Bounds from closed walks for the mass-imbalanced Hubbard model on a chain with four-rings and five sites per cell at n = 1

Spin-½ electrons move on an infinite one-dimensional lattice with sites A, B, C, D and E in each cell. Each cell's bonds, with the far end's cell offset in brackets, are of three types:
  α: A–C, A–D, B–C, B–D, with t↑ = 1, t↓ = 0.4
  β: E–E(1), with t↑ = 1, t↓ = 0.4
  γ: C–E, D–E, with t↑ = 2, t↓ = 0.8
Coordination numbers are 2 for A and B, 3 for C and D, and 4 for E.

  H = Σ_bonds [−t↑ T↑_ij − t↓ T↓_ij] + Σ_sites U d_i,

with T↑_ij = c†_i↑ c_j↑ + h.c., T↓_ij = c†_i↓ c_j↓ + h.c., n_i = n_i↑ + n_i↓ and d_i = n_i↑ n_i↓. Here U = 12. There is n = 1 electron per site, with any magnetization, and e is the ground-state energy per site. What do closed walks prove about e and ⟨d⟩?

Bounds are rounded outwards (lower ones down, upper ones up). Gaps come from the printed bounds, as does the percentage after “at least”, which is rounded down.

The Langer–Mattis bound. The lattice is bipartite, so averaging over particle–hole conjugation makes every ⟨n_iσ⟩ = ½. Then b_iσ = (2n_i,−σ − 1)c_iσ has {b, b†} = 1 and ⟨{c, b†}⟩ = 0, so c and b obey Pauli's principle as two orbitals would. Since d = (c†b + b†c)/4 + n_σ/2, H is quadratic in them apart from U/4 per site, and a level ε of the spin-up hopping matrix gives the block [[ε, 15/7], [15/7, 0]] for spin up and 0.4 times that for spin down, with U shared in the ratio of the hoppings. Filling the negative levels gives
  e ≥ 3 − avg √(0.49ε² + 9),
where avg is the mean over that matrix's spectrum. The Fermi sea of the mean hopping in a staggered magnetic field ±Δ has ⟨d_i⟩ = ¼ − m_i², m_i being its staggered shift of ⟨n_i↑⟩. With |U|m² ≥ 2Δm − Δ²/|U|,
  e ≤ 3 + Δ²/12 − avg √(0.49ε² + Δ²).

At wave number k the levels solve ε⁵ + (2 cos k)ε⁴ − 12ε³ − (8 cos k)ε² = 0. Let w count the walks of j steps to each site, weighted by the product of their t. Then Σw², averaged over the start, is M_2j = avg ε^2j.
  From A (and likewise B), by j:
    1: 1 on C, D. Σw² = 2.
    2: 4 on E; 2 on A, B. Σw² = 24.
    3: 12 on C, D; 4 on E(−1), E(1). Σw² = 320.
    4: 56 on E; 24 on A, B; 8 on C(−1), D(−1), C(1), D(1); 4 on E(−2), E(2). Σw² = 4576.
    5: 160 on C, D; 92 on E(−1), E(1); 16 on A(−1), B(−1), A(1), B(1); 8 on C(−2), D(−2), C(2), D(2); 4 on E(−3), E(3). Σw² = 69440.
    6: 824 on E; 320 on A, B; 216 on C(−1), D(−1), C(1), D(1); 128 on E(−2), E(2); 16 on A(−2), B(−2), A(2), B(2); 8 on C(−3), D(−3), C(3), D(3); 4 on E(−4), E(4). Σw² = 1104480.
  From C (and likewise D), by j:
    1: 2 on E; 1 on A, B. Σw² = 6.
    2: 6 on C, D; 2 on E(−1), E(1). Σw² = 80.
    3: 28 on E; 12 on A, B; 4 on C(−1), D(−1), C(1), D(1); 2 on E(−2), E(2). Σw² = 1144.
    4: 80 on C, D; 46 on E(−1), E(1); 8 on A(−1), B(−1), A(1), B(1); 4 on C(−2), D(−2), C(2), D(2); 2 on E(−3), E(3). Σw² = 17360.
    5: 412 on E; 160 on A, B; 108 on C(−1), D(−1), C(1), D(1); 64 on E(−2), E(2); 8 on A(−2), B(−2), A(2), B(2); 4 on C(−3), D(−3), C(3), D(3); 2 on E(−4), E(4). Σw² = 276120.
    6: 1144 on C, D; 908 on E(−1), E(1); 216 on 4 sites; 144 on 4 sites; 82 on E(−3), E(3); 8 on 4 sites; 4 on 4 sites; 2 on E(−5), E(5). Σw² = 4549744.
  From E, by j:
    1: 2 on C, D; 1 on E(−1), E(1). Σw² = 10.
    2: 10 on E; 4 on A, B; 2 on C(−1), D(−1), C(1), D(1); 1 on E(−2), E(2). Σw² = 150.
    3: 28 on C, D; 19 on E(−1), E(1); 4 on A(−1), B(−1), A(1), B(1); 2 on C(−2), D(−2), C(2), D(2); 1 on E(−3), E(3). Σw² = 2372.
    4: 150 on E; 56 on A, B; 46 on C(−1), D(−1), C(1), D(1); 28 on E(−2), E(2); 4 on A(−2), B(−2), A(2), B(2); 2 on C(−3), D(−3), C(3), D(3); 1 on E(−4), E(4). Σw² = 38886.
    5: 412 on C, D; 362 on E(−1), E(1); 92 on 4 sites; 64 on 4 sites; 37 on E(−3), E(3); 4 on 4 sites; 2 on 4 sites; 1 on E(−5), E(5). Σw² = 654636.
Carried on to j = 6, this gives M_2 = (2 × 2 + 2 × 6 + 10)/5 = 5.2, M_4 = (2 × 24 + 2 × 80 + 150)/5 = 71.6, M_6 = (2 × 320 + 2 × 1144 + 2372)/5 = 1060, M_8 = (2 × 4576 + 2 × 17360 + 38886)/5 = 16551.6, M_10 = 269151.2 and M_12 = 4509087.2.

In x = ε², the square root has negative even derivatives and positive odd ones. So Gauss's quadrature overestimates its mean, and Radau's, with an extra node at x = 0, underestimates it.
  One Gauss node, at M_2: e ≥ 3 − √(0.49 × 5.2 + 9) ≥ −0.3983.
  One Radau node, at M_4/M_2 = 179/13 with weight M_2²/M_4 = 338/895, and Δ = 5.8: 3 + 841/300 − (557/895) × 5.8 − (338/895)√(0.49 × 179/13 + 33.64) gives e ≤ −0.2062.
More nodes are zeros of the orthogonal polynomials P_(j+1) = εP_j − a_j P_(j−1), with a_j = 5.2, 557/65, 12045/7241, ≈10.959, ≈1.7813, ≈3.9660. Numbers marked ≈ are rounded from exact fractions, which the later steps use. An equation with ≈ has rounded coefficients, and the nodes solve the exact one. Each sum is of weight × square root, and its bound is certified from unrounded values.
  Gauss, to M_6: 557x² − 8596x + 4818 = 0 at 0.58248 and 14.85020; 0.67637 × 3.04720 + 0.32363 × 4.03443 ≈ 3.36670, so e ≥ −0.3667.
  Radau, to M_8, Δ = 5.8: 2409x² − 63577x + 384341 = 0 at 9.37691 and 17.01454; 0.58860 × 5.80000 + 0.23564 × 6.18342 + 0.17576 × 6.47898 ≈ 6.00969, so e ≤ −0.2063.
  Gauss, to M_10: x³ − 28.173x² + 187.03x − 15.408 ≈ 0 at 0.08343, 10.50037 and 17.58892; 0.60446 × 3.00681 + 0.25499 × 3.76101 + 0.14055 × 4.19745 ≈ 3.36647, so e ≥ −0.3665.
  Radau, to M_12, Δ = 5.8: x³ − 32.139x² + 291.7x − 648.16 ≈ 0 at 3.29643, 11.05314 and 17.78919; 0.57461 × 5.80000 + 0.04681 × 5.93761 + 0.25072 × 6.24948 + 0.12786 × 6.50820 ≈ 6.00969, so e ≤ −0.2063.
Walks of 16, 24 or 32 steps give −0.3665 ≤ e ≤ −0.2063, in <0.1 s. By Radau's rule the lower formula is at most −0.3664.

Anderson's bound instead spreads one cell of H − μN over equivalent terms of an operator h on the sites A0 B0 C0 D0 E0 E1, numbered from 1, and takes its lowest level over all particle numbers. Sites are named by position, so B1 is site B of cell 1. The best weights, at μ = 6, round to
  h = −1.6(T↓_13 + T↓_14 + T↓_23 + T↓_24)/4 − 0.4 T↓_56 − 1.6(T↓_35 + T↓_45)/2 − 4(T↑_13 + T↑_14 + T↑_23 + T↑_24)/4 − T↑_56 − 4(T↑_35 + T↑_45)/2 + 24(d_1 + d_2)/2 + 24(d_3 + d_4)/2 + 12.11 d_5 − 0.11 d_6 − 12(n_1 + n_2)/2 − 12(n_3 + n_4)/2 − 6.06 n_5 + 0.06 n_6.
With 0, 1, 2, … electrons the lowest levels are about 0.00, −9.52, −15.99, −21.79, −27.59, −31.478, −31.475, −31.469, −27.59, −21.79, −15.98, −9.52, 0.00. The proved minimum gives e ≥ [−31.4781 + 6 × 5]/5 ≥ −0.2957. A separate certificate, not shown, has less rounded coefficients, and its own minimum over all particle numbers gives −0.2950.
Below, U varies, and the best bounds' gap is relative to |upper bound|. Where it is lower, the upper bound is from a state with the down spins frozen on one sublattice.
U | Langer–Mattis | cluster | upper bound | gap
3 | −0.7537 | −0.7273 | −0.6063 | 20%
6 | −0.5716 | −0.5029 | −0.3813 | 32%
12 | −0.3665 | −0.2950 | −0.2063 | 43%
24 | −0.2033 | −0.1559 | −0.1058 | 47%
48 | −0.1050 | −0.0792 | −0.0538 | 47%
The cluster is better in every row. At large U the two formulas tend to −5.096/|U| and −2.548/|U|.

At U = 12, a matrix-product state of bond dimension 100 improves the upper bound to −0.2720, so at least 41% of the gap between the two 32-step bounds lies on the upper side. Thus −0.2950 ≤ e ≤ −0.2720. The lower bound comes from the separate certificate for the cluster. Since e is concave in U with slope ⟨d⟩, the chord to U = 24 gives ⟨d⟩ ≥ (−0.1559 + 0.2720)/12 ≥ 0.009, and that to U = 6 gives ⟨d⟩ ≤ (−0.2720 + 0.5029)/6 ≤ 0.039. Uncertified, the lower formula's slope is 0.023, and the best trial state has 0.019.